Sharing the kinetic energy among the terms of the potential 0.25r^(3/2) + r³

In the continuum in three dimensions, H = −∇² + V(r) (ħ = 1, mass ½), with V(r) = 0.25r^(3/2) + r³. Bound the lowest level E for ℓ = 0, ℓ = 1 and ℓ = 3 by splitting H into two one-term problems. Errors, in brackets, are relative to the kinetic energy.

Bounds are rounded outwards (lower ones down, upper ones up), and the scaled levels ε are rounded down. Errors come from the printed numbers.

Give each term a share x of T = −∇². The lowest level of a sum is at least the sum of the lowest levels, which by scaling are 0.25^(4/7) x^(3/7) ε for 0.25r^(3/2) and x^(3/5) ε for r³. Each ε is the level for coefficients of unit size. It depends on λ, where the centrifugal term is (λ² − ¼)/r². Validated node counts bound ε from below. The best shares make ⟨T⟩ equal in the pieces' own ground states. Next, λ²/r² can have its own shares y, so that a piece's kinetic part is proportional to x(−d²/dr² − 1/(4r²)) + yλ²/r², and its own λ is λ√(y/x). The best y make the pieces agree on ⟨1/r²⟩ too. Moments are uncertified, as is a piece's slack, which is its energy in the true state minus its lowest level. Errors are measured from the middle of the true level's interval.

For ℓ = 0, λ = 0.5, and the true level has 3.699954 < E < 3.699955, ⟨T⟩ ≈ 2.15 and ⟨1/r²⟩ ≈ 2.73. With ε = 2.70809 and 3.45056, equal shares give 0.911 + 2.277, or E ≥ 3.18 (24%), and ⟨T⟩ ≈ 0.781 and 2.73. Shares 0.0853 and 0.9147 give 0.42704 + 3.27082, or E ≥ 3.6978 (0.10%), with ⟨T⟩ ≈ 2.15 and 2.15, and ⟨1/r²⟩ ≈ 2.97 and 2.70. With both kinds of share:
term | x | y | own λ | ε | level | ⟨1/r²⟩ | share of slack
0.25r^(3/2) | 0.078 | 0.101 | 0.56896 | 2.81837 | 0.42771 | 2.73 | 93%
r³ | 0.922 | 0.899 | 0.49372 | 3.4342 | 3.27088 | 2.73 | 7%
This sums to E ≥ 3.6985 (0.068%), so y removes 32% of the error. The radial function exp(−½(r/b)²) has ⟨H⟩ ≈ 1.5/b² + 0.319614b^(3/2) + 2.25676b³. At b = 0.835 that is 2.15139 + 0.24387 + 1.31385, so E ≤ 3.7092 (0.43%). The radial function exp(−½(r/b)^2.2) has ⟨H⟩ ≈ 1.75163/b² + 0.2865844b^(3/2) + 1.77431b³. At b = 0.903 that is 2.148161 + 0.245915 + 1.306450, so E ≤ 3.70053 (0.027%).

For ℓ = 1, λ = 1.5, and the true level has 6.546089 < E < 6.546090, ⟨T⟩ ≈ 3.82 and ⟨1/r²⟩ ≈ 0.985. With ε = 4.25082 and 6.19185, equal shares give 1.430 + 4.085, or E ≥ 5.51 (27%), and ⟨T⟩ ≈ 1.23 and 4.90. Shares 0.0684 and 0.9316 give 0.60979 + 5.93414, or E ≥ 6.5439 (0.057%), with ⟨T⟩ ≈ 3.82 and 3.82, and ⟨1/r²⟩ ≈ 1.04 and 0.981. With both kinds of share:
term | x | y | own λ | ε | level | ⟨1/r²⟩
0.25r^(3/2) | 0.058 | 0.0766 | 1.7238 | 4.58263 | 0.612521 | 0.985
r³ | 0.942 | 0.9234 | 1.4851 | 6.14931 | 5.932762 | 0.985
This sums to E ≥ 6.54528 (0.021%), so y removes 63% of the error. The radial function r exp(−½(r/b)^2.2) has ⟨H⟩ ≈ 3.023014/b² + 0.417818b^(3/2) + 3.375027b³. At b = 0.889 that is 3.825046 + 0.350219 + 2.371278, so E ≤ 6.54655 (0.012%).

For ℓ = 3, λ = 3.5, and the true level has 12.794149 < E < 12.794150, ⟨T⟩ ≈ 7.52 and ⟨1/r²⟩ ≈ 0.467. With ε = 7.10007 and 12.2734, equal shares give 2.389 + 8.097, or E ≥ 10.48 (31%), and ⟨T⟩ ≈ 2.05 and 9.72. Shares 0.0513 and 0.9487 give 0.90037 + 11.89165, or E ≥ 12.7920 (0.029%), with ⟨T⟩ ≈ 7.52 and 7.52, and ⟨1/r²⟩ ≈ 0.484 and 0.466. With both kinds of share:
term | x | y | own λ | ε | level | ⟨1/r²⟩
0.25r^(3/2) | 0.04 | 0.055 | 4.1041 | 7.92061 | 0.902833 | 0.467
r³ | 0.96 | 0.945 | 3.4725 | 12.1857 | 11.890859 | 0.467
This sums to E ≥ 12.79369 (0.0061%), so y removes 79% of the error. The radial function r³ exp(−½(r/b)^2.2) has ⟨H⟩ ≈ 5.691701/b² + 0.636455b^(3/2) + 7.225917b³. At b = 0.87 that is 7.519753 + 0.516472 + 4.758288, so E ≤ 12.79452 (0.0049%).